Enclosing the natural occupation numbers of the nitronium ion

The nitronium ion, NO₂⁺, is linear, in the order O–N–O along z. It has O–N = 1.12 Å. Ĥ is the Coulomb Hamiltonian of 12 electrons (10 more are frozen) in 10 orbitals: 4σg² 1πu⁴ 3σu² 1πg⁴ of Hartree–Fock (RHF) in cc-pVDZ, and the 4 virtual combinations closest to the STO-3G space. Its rounded integrals define a finite-basis problem, not the continuum one. Energies are in mEh, with totals counted from E(RHF) = −203.699 Eh. The Fock levels are 4σg −1273 (88% on O), 1πu −1198 (51% on N), 3σu −1180 (90% on O), 1πg −925 (100% on O), 2πu −211 (51% on O), 5σg 78 (54% on O) and 4σu 822 (53% on O). Percentages are uncertified weights of orbitals on sets of like atoms and, below, of vectors in excitations i → a of the RHF determinant (only the largest are listed).

ψ is the lowest of 1844 ¹Ag states (in D₂h), and n₁ ≥ … ≥ n₁₀ are the eigenvalues of its spin-summed one-electron density matrix. Given sharp floors L under its energy and β under the next level, bound them from the energies E and occupations of trial states φ: the normalized Møller–Plesset wavefunctions through a given order. Bounds are rounded outwards. Widths are taken from the printed bounds; other table entries, intermediate steps and diagnostics use unrounded values.

As an exception, sums of occupations come from their rounded bounds. The margin (±) from Weyl's inequality is rounded up.

The second ¹Ag level (71% 1πu → 2πu), rounded down, is β = 302. A verified Cholesky factorization of Ĥ − β plus a rank-one term proves that only ψ lies below it (this step needs the whole matrix, and is not timed below). A converged Temple bound gives L ≈ −191.124. By Eckart, the angle between φ and ψ has sin²θ ≤ (E − L)/(β − L). Half of any orbital's occupation is a probability, sin²α, and no measurement separates two states by more than their angle, so α moves by at most θ. By min–max this holds for each n_k.

Order 2 lies 13.501 above L, so θ ≤ arcsin √(13.501/493.124) ≈ 0.1663. Its n₇ = 0.0844 has α = 0.2069, so ψ's lies between 2 sin²(0.2069 − θ) and 2 sin²(0.2069 + θ), in [0.003, 0.266]. Its n₆ = 1.9451 has α = 1.4043, so ψ's lies between 2 sin²(1.4043 − θ) and 2 sin²(1.4043 + θ), in [1.786, 2]. Weyl's inequality with the trace distance gives only n₇ = 0.0844 ± 0.331, which does not even prove it positive. The last column divides by the uncertified true n₇ = 0.102.
φ | dimension | ms to find φ | E − L | θ ≤ | true θ (uncertified) | n₆ of φ | of ψ | n₇ of φ | of ψ | width/n₇
RHF | 1 | <0.1 | 191 | 0.673 | 0.35 | 2 | [1.224, 2] | 0 | [0, 0.776] | 7.6
order 1 | 55 | 4 | 36.9 | 0.278 | 0.13 | 1.9453 | [1.631, 2] | 0.0784 | [0, 0.421] | 4.1
order 2 | 745 | 8 | 13.5 | 0.167 | 0.064 | 1.9451 | [1.786, 2] | 0.0844 | [0.003, 0.266] | 2.6
order 3 | 1715 | 12 | 7.39 | 0.123 | 0.042 | 1.9263 | [1.806, 1.991] | 0.1044 | [0.023, 0.240] | 2.1
order 4 | 1844 | 15 | 4.89 | 0.0998 | 0.031 | 1.9337 | [1.844, 1.987] | 0.0981 | [0.030, 0.202] | 1.7
order 6 | 1844 | 23 | 2.92 | 0.0771 | 0.021 | 1.9316 | [1.864, 1.977] | 0.1005 | [0.044, 0.179] | 1.3
order 8 | 1844 | 31 | 2.40 | 0.0699 | 0.018 | 1.9309 | [1.870, 1.973] | 0.1012 | [0.048, 0.172] | 1.2

With order 8's θ ≤ 0.0699:
occupation | φ's natural orbital | in φ | α | in ψ
n₁ | 100% 4σg | 1.9862 | 1.4876 | [1.953, 2]
n₂ | 100% 3σu | 1.9781 | 1.4659 | [1.939, 1.998]
n₃, n₄ | 100% 1πu | 1.9684 | 1.4448 | [1.924, 1.994]
n₅, n₆ | 100% 1πg | 1.9309 | 1.3838 | [1.870, 1.973]
n₇, n₈ | 100% 2πu | 0.1012 | 0.2269 | [0.048, 0.172]
n₉ | 100% 5σg | 0.0262 | 0.1146 | [0.004, 0.068]
n₁₀ | 100% 4σu | 0.0085 | 0.0654 | [0, 0.037]

The weak occupations, from n₇ on, add up to [0.10, 0.45], while 12 less the others gives [0.06, 0.52]. Between 0.02 and 1.98, a common rule for choosing active orbitals, lie n₅ to n₈, and 6 others remain undecided. Lowering L by 0.1 would widen n₇ to [0.048, 0.173], by 1 to [0.041, 0.187] and by 10 to [0.009, 0.282].